Stretching zero-point energy of N-methylacetamide

Consider the 7 bonds to hydrogen of N-methylacetamide (SMILES CNC(C)=O), with the dihedral O–C–N–C near 0°, leaving out all other motion: 1 and 2 are C–H (1.104 Å, a = 1.96 Å⁻¹); 3 is C–H (1.098 Å, a = 1.91 Å⁻¹); 4 is N–H (1.012 Å, a = 2.14 Å⁻¹); 5 and 6 are C–H (1.101 Å, a = 1.92 Å⁻¹); 7 is C–H (1.100 Å, a = 1.94 Å⁻¹). With Δrᵢ a bond's extension and aᵢ its Morse parameter, let xᵢ = aᵢΔrᵢ ∈ ℝ, pᵢ = −i∂/∂xᵢ and yᵢ = 1 − exp(−xᵢ). Wilson's kinetic matrix and B3LYP/def2-SVP force constants, rounded and without couplings under 0.4%, give symmetric matrices g and f. In cm⁻¹, H = p·gp + y·fy, with

p·gp = 69.7(p₁² + p₂²) + 66.1p₃² + 82.1p₄² + 66.8(p₅² + p₆²) + 68.2p₇² − 3.4(p₁p₂ + p₁p₃ + p₂p₃ + p₅p₇ + p₆p₇) − 3p₅p₆,
y·fy = 33800(y₁² + y₂²) + 37600y₃² + 40600y₄² + 36500(y₅² + y₆²) + 35500y₇² + 660y₁y₂ + 320y₅y₆.

Bound its lowest eigenvalue E. All claims are about this model, not about experiment.

Bounds, including any figure marked "at least", are rounded outwards (lower ones down, upper ones up); within lower bounds, ε and d·η/2 are rounded up, and the bonds' energies down. The percentages below come from the printed numbers.

Uncoupled, each bond would be a Morse oscillator with energy √(gᵢᵢfᵢᵢ) − gᵢᵢ/4, in all 2·1517.456 + 1559.977 + 1805.197 + 2·1544.774 + 1538.938 = 11028.572. Since |2gᵢⱼpᵢpⱼ| ≤ ε(gᵢᵢpᵢ² + gⱼⱼpⱼ²) for ε = |gᵢⱼ|/√(gᵢᵢgⱼⱼ), and likewise for f, paying for the cross terms leaves the shares (0.949, 0.949, 0.948, 1, 0.951, 0.951, 0.948) of the gᵢᵢ and (0.99, 0.99, 1, 1, 0.995, 0.995, 1) of the fᵢᵢ. So E ≥ 2·1471.19 + 1519.3 + 1805.19 + 2·1503.04 + 1498.82 = 10771.77, and with one quantum in bond 1 the next level is at least 13614.95.

Completing a square with any vector field F(x) gives p·gp ≥ div F − F·g⁻¹F. Take F = N(y − η) for a matrix N with diagonal d, so that div F = Σdᵢ(1 − yᵢ), and put η = f⁻¹d/2. What remains is a quadratic form, and

E ≥ tr N − d·η/2 whenever f − Nᵀg⁻¹N ⪰ 0.

For N = diag(1503.5, 1503.5, 1537, 1825.7, 1527.2, 1527.2, 1516.2) that matrix has the pivots 1330, 1150, 0.624, 0.968, 1540, 1270, 0.616, and E ≥ 10940.3 − 117.35. The choice N = √(gf) makes the matrix vanish. Its trace is half the sum of the harmonic frequencies 3022.6, 3046.1, 3091.8, 3150.9, 3159.3, 3176.3, 3651.4, which before their rounding is at least 11149.191. It has d = (1534.53, 1534.53, 1576.26, 1825.72, 1561.21, 1561.21, 1555.74) and η = (0.0225, 0.0225, 0.0210, 0.0225, 0.0213, 0.0213, 0.0219), whose unrounded values give d·η/2 ≤ 121.830.

From above, take the product of exp(−bᵢ(1 − mᵢ)xᵢ + bᵢyᵢ), with b = (22.02, 22.02, 23.85, 22.24, 23.38, 23.38, 22.82) and means ⟨y⟩ = m = (0.0225, 0.0225, 0.021, 0.0225, 0.0213, 0.0213, 0.0219). Its energy is 5454.00 (kinetic) + 5453.07 (variances) + 121.98 (m·fm). Ritz's method multiplies it by polynomials in y. Each distance below is to the best opposite bound, 11027.374571 or 11027.374573, relative to the anharmonic correction 121.830.

method | bound | distance | time
N diagonal | ≥ 10822.95 | 168% | 30 ms
N on bonds that meet (19 entries) | ≥ 11027.361 | 0.011% | 30 ms
N full (49 entries) | ≥ 11027.361 | 0.011% | 10 ms
degree 0 (1 function) | ≤ 11029.1 | 1.4% | 40 ms
degree 2 (36 functions) | ≤ 11027.401 | 0.022% | 40 ms
degree 4 (330 functions) | ≤ 11027.374618 | 3.9×10⁻⁵% | 60 ms
degree 6 (1716 functions) | ≤ 11027.374573 | 1.6×10⁻⁶% | 100 ms

Temple's inequality, with the variance 0.002778 at degree 6 and the next level's bound 13614.95, gives E ≥ 11027.374571. That beats the full N. So 11027.374571 ≤ E ≤ 11027.374573 for N-methylacetamide, and the uncoupled value is too high by at least 1.1.

Forcing some entries of N to zero, and maximizing its trace again, shows what the 5 kinds of pair with the largest |NᵢⱼNⱼᵢ| are worth; the loss is the fall in the lower bound. Couplings are relative to the geometric mean of the diagonal, and the correlation of the y's is the Ritz state's.

pairs | bonds | in g | in f | correlation | loss
(5,7) (6,7) | C–H, C–H | −0.025 | 0 | −0.013 | 55
(1,3) (2,3) | C–H, C–H | −0.025 | 0 | −0.012 | 54
(5,6) | C–H, C–H | −0.022 | 0.004 | −0.013 | 28
(1,2) | C–H, C–H | −0.024 | 0.010 | −0.017 | 22
(1,4) (2,4) | C–H, N–H | 0 | 0 | 0.000 | <0.3

For other masses, recalculate the full N, and the Ritz value at degree 6 with b and m adapted to the new g. A deuteron on bond 1 makes g₁₁ = 37.6 and 10627.455 ≤ E ≤ 10627.469. A deuteron on bond 3 makes g₃₃ = 35.61 and 10615.322 ≤ E ≤ 10615.337. A deuteron on bond 4 makes g₄₄ = 43.83 and 10545.185 ≤ E ≤ 10545.199. A deuteron on bond 5 makes g₅₅ = 35.99 and 10619.423 ≤ E ≤ 10619.438. A deuteron on bond 7 makes g₇₇ = 36.75 and 10621.153 ≤ E ≤ 10621.167. In this model deuterium therefore prefers bond 4 (N–H), by at least 70 cm⁻¹.

Gaps and ratios use the printed bounds unless stated. Intermediate decimals and uncertified values are each rounded from full precision. The final lower bound is from Temple's inequality.